Ground-state bootstrap of a circuit of five Josephson junctions on four islands

Superconducting islands 1, 2, 3 and 4 and the ground, 0, are joined by the junctions 1–2, 2–3, 3–0, 3–4 and 4–0. A junction of the default area, 1, has capacitance C and Josephson energy 6, in units of e²/2C. A further capacitance 0.5C joins 1–0. H = 4nᵀc⁻¹n + V, where c is the capacitance matrix in units of C, nⱼ = −i ∂/∂φⱼ counts Cooper pairs, with no cut-off, and
  V = −6 cos φ₃ − 6 cos φ₄ − 6 cos(φ₁ − φ₂) − 6 cos(φ₂ − φ₃) − 6 cos(φ₃ − φ₄).
Bound the ground energy E₀ on both sides.

Bounds, including derived ones, are rounded outwards (lower ones down, upper ones up). Gaps and growth factors come from the printed numbers.

Here c = [1.5, −1, 0, 0; −1, 2, −1, 0; 0, −1, 3, −1; 0, 0, −1, 2], so the charging energy is (32n₁² + 40n₁n₂ + 16n₁n₃ + 8n₁n₄ + 30n₂² + 24n₂n₃ + 12n₂n₄ + 16n₃² + 16n₃n₄ + 18n₄²)/7. The ground state is invariant under (φ₁, φ₂, φ₃, φ₄) → (−φ₁, −φ₂, −φ₃, −φ₄). For an angle θ, write i[H, θ] = 2κm with [θ, m] = i, and V′ = i[m, V]. The stationarity of m sin tθ is the recursion 2κt⟨m cos tθ m⟩ = ⟨V′ sin tθ⟩ − ½κt³⟨cos tθ⟩. For instance, at t = 1:
  θ = φ₁ − φ₂: κ = 22/7, m = (6n₁ − 5n₂ − 2n₃ − n₄)/11, V′ = (−12 sin φ₃ − 6 sin φ₄ + 66 sin(φ₁ − φ₂) − 18 sin(φ₂ − φ₃) − 6 sin(φ₃ − φ₄))/11
    ⟨m cos θ m⟩ = (231 + 63⟨cos(φ₁ − φ₃)⟩ − 121⟨cos(φ₁ − φ₂)⟩ + 42⟨cos(φ₁ − φ₂ + φ₃)⟩ + 21⟨cos(φ₁ − φ₂ + φ₄)⟩ − 21⟨cos(φ₁ − φ₂ − φ₄)⟩ − 42⟨cos(φ₁ − φ₂ − φ₃)⟩ − 231⟨cos(2φ₁ − 2φ₂)⟩ + 21⟨cos(φ₁ − φ₂ + φ₃ − φ₄)⟩ − 21⟨cos(φ₁ − φ₂ − φ₃ + φ₄)⟩ − 63⟨cos(φ₁ − 2φ₂ + φ₃)⟩)/484
  θ = φ₂ − φ₃: κ = 22/7, m = (6n₁ + 9n₂ − 2n₃ − n₄)/11, V′ = (−12 sin φ₃ − 6 sin φ₄ − 18 sin(φ₁ − φ₂) + 66 sin(φ₂ − φ₃) − 6 sin(φ₃ − φ₄))/11
    ⟨m cos θ m⟩ = (231 + 42⟨cos φ₂⟩ + 63⟨cos(φ₁ − φ₃)⟩ + 21⟨cos(φ₂ − φ₄)⟩ − 121⟨cos(φ₂ − φ₃)⟩ + 21⟨cos(φ₂ − φ₃ + φ₄)⟩ − 21⟨cos(φ₂ − φ₃ − φ₄)⟩ − 42⟨cos(φ₂ − 2φ₃)⟩ − 63⟨cos(φ₁ − 2φ₂ + φ₃)⟩ − 231⟨cos(2φ₂ − 2φ₃)⟩ − 21⟨cos(φ₂ − 2φ₃ + φ₄)⟩)/484

For a real periodic F, H is the local energy ε = (H exp F)/exp F plus a positive form in the operators ∂ⱼ − ∂ⱼF. Take
  F = 0.8 cos φ₃ + 0.8 cos φ₄ + 0.8 cos(φ₁ − φ₂) + 0.8 cos(φ₂ − φ₃) + 0.8 cos(φ₃ − φ₄)
  ∂₁F = −0.8 sin(φ₁ − φ₂)
  ∂₂F = 0.8 sin(φ₁ − φ₂) − 0.8 sin(φ₂ − φ₃)
  ∂₃F = −0.8 sin φ₃ + 0.8 sin(φ₂ − φ₃) − 0.8 sin(φ₃ − φ₄)
  ∂₄F = −0.8 sin φ₄ + 0.8 sin(φ₃ − φ₄)
  ε = (−768 − 64 cos φ₂ − 890 cos φ₃ − 818 cos φ₄ − 96 cos(φ₁ − φ₃) − 610 cos(φ₁ − φ₂) − 32 cos(φ₂ − φ₄) − 610 cos(φ₂ − φ₃) + 128 cos 2φ₃ + 128 cos(φ₃ + φ₄) − 818 cos(φ₃ − φ₄) + 144 cos 2φ₄ − 64 cos(φ₁ − φ₂ + φ₃) − 32 cos(φ₁ − φ₂ + φ₄) + 32 cos(φ₁ − φ₂ − φ₄) + 64 cos(φ₁ − φ₂ − φ₃) − 32 cos(φ₂ − φ₃ + φ₄) + 32 cos(φ₂ − φ₃ − φ₄) + 64 cos(φ₂ − 2φ₃) + 128 cos(2φ₃ − φ₄) + 160 cos(φ₃ − 2φ₄) + 176 cos(2φ₁ − 2φ₂) − 32 cos(φ₁ − φ₂ + φ₃ − φ₄) + 32 cos(φ₁ − φ₂ − φ₃ + φ₄) + 96 cos(φ₁ − 2φ₂ + φ₃) + 176 cos(2φ₂ − 2φ₃) + 32 cos(φ₂ − 2φ₃ + φ₄) + 144 cos(2φ₃ − 2φ₄))/175
A sum of squares proves ε ≥ −19.9, so E₀ ≥ −19.9.

At level L, an operator O combines products of up to L of V's exponentials, and of up to L − 1 with one nⱼ. Every state has ⟨O†O⟩ ≥ 0, and the ground state is stationary and has ⟨O†[H, O]⟩ ≥ 0 too. The least and greatest ⟨H⟩ that they allow bound E₀, by exactly checked semidefinite duals. The gap is from the lower bound to the best trial energy, relative to the zero-point energy, E₀ − min V ≈ 11.9.

L | operators | lower, from ⟨O†O⟩ alone | lower | upper | gap | seconds
1 | 15 | −19.23 | −19.01 | none | 0.078 | 0.2
2 | 99 | −18.167 | −18.102 | −15.07 | 0.0018 | 110

Trial states give E₀ ≤ −14.52 (a product state) and E₀ ≤ −18.080 (all |nⱼ| ≤ 6). With constraints left out at level 2:

restriction | lower | distance from the best trial energy grows by
no product of two exponentials | −18.21 | ×5.9
no new operator uses φ₂ − φ₃ | −18.35 | ×12
no new operator uses φ₃ − φ₄ | −18.109 | ×1.3

The constraints bound other means too. The last two columns are uncertified.

mean of | certified at level 2, with ⟨H⟩ ≤ the trial energy | an optimum of ⟨O†O⟩ ≥ 0 at level 1 | product state
cos(φ₁ − φ₂) | [0.732, 0.754] | 0.75 | 0.45
cos(φ₂ − φ₃) | [0.732, 0.754] | 0.75 | 0.65

With a flux phase of π on junction 3–4 instead, level 2 and a trial state put E₀ in [−11.544, −11.513], higher by at least 6.53. The harmonic approximation min V + ½Σω, with min V ≈ −30 and ω ≈ 4.54, 6.93, 6.93, 6.93, gives −17.335, which is provably too high.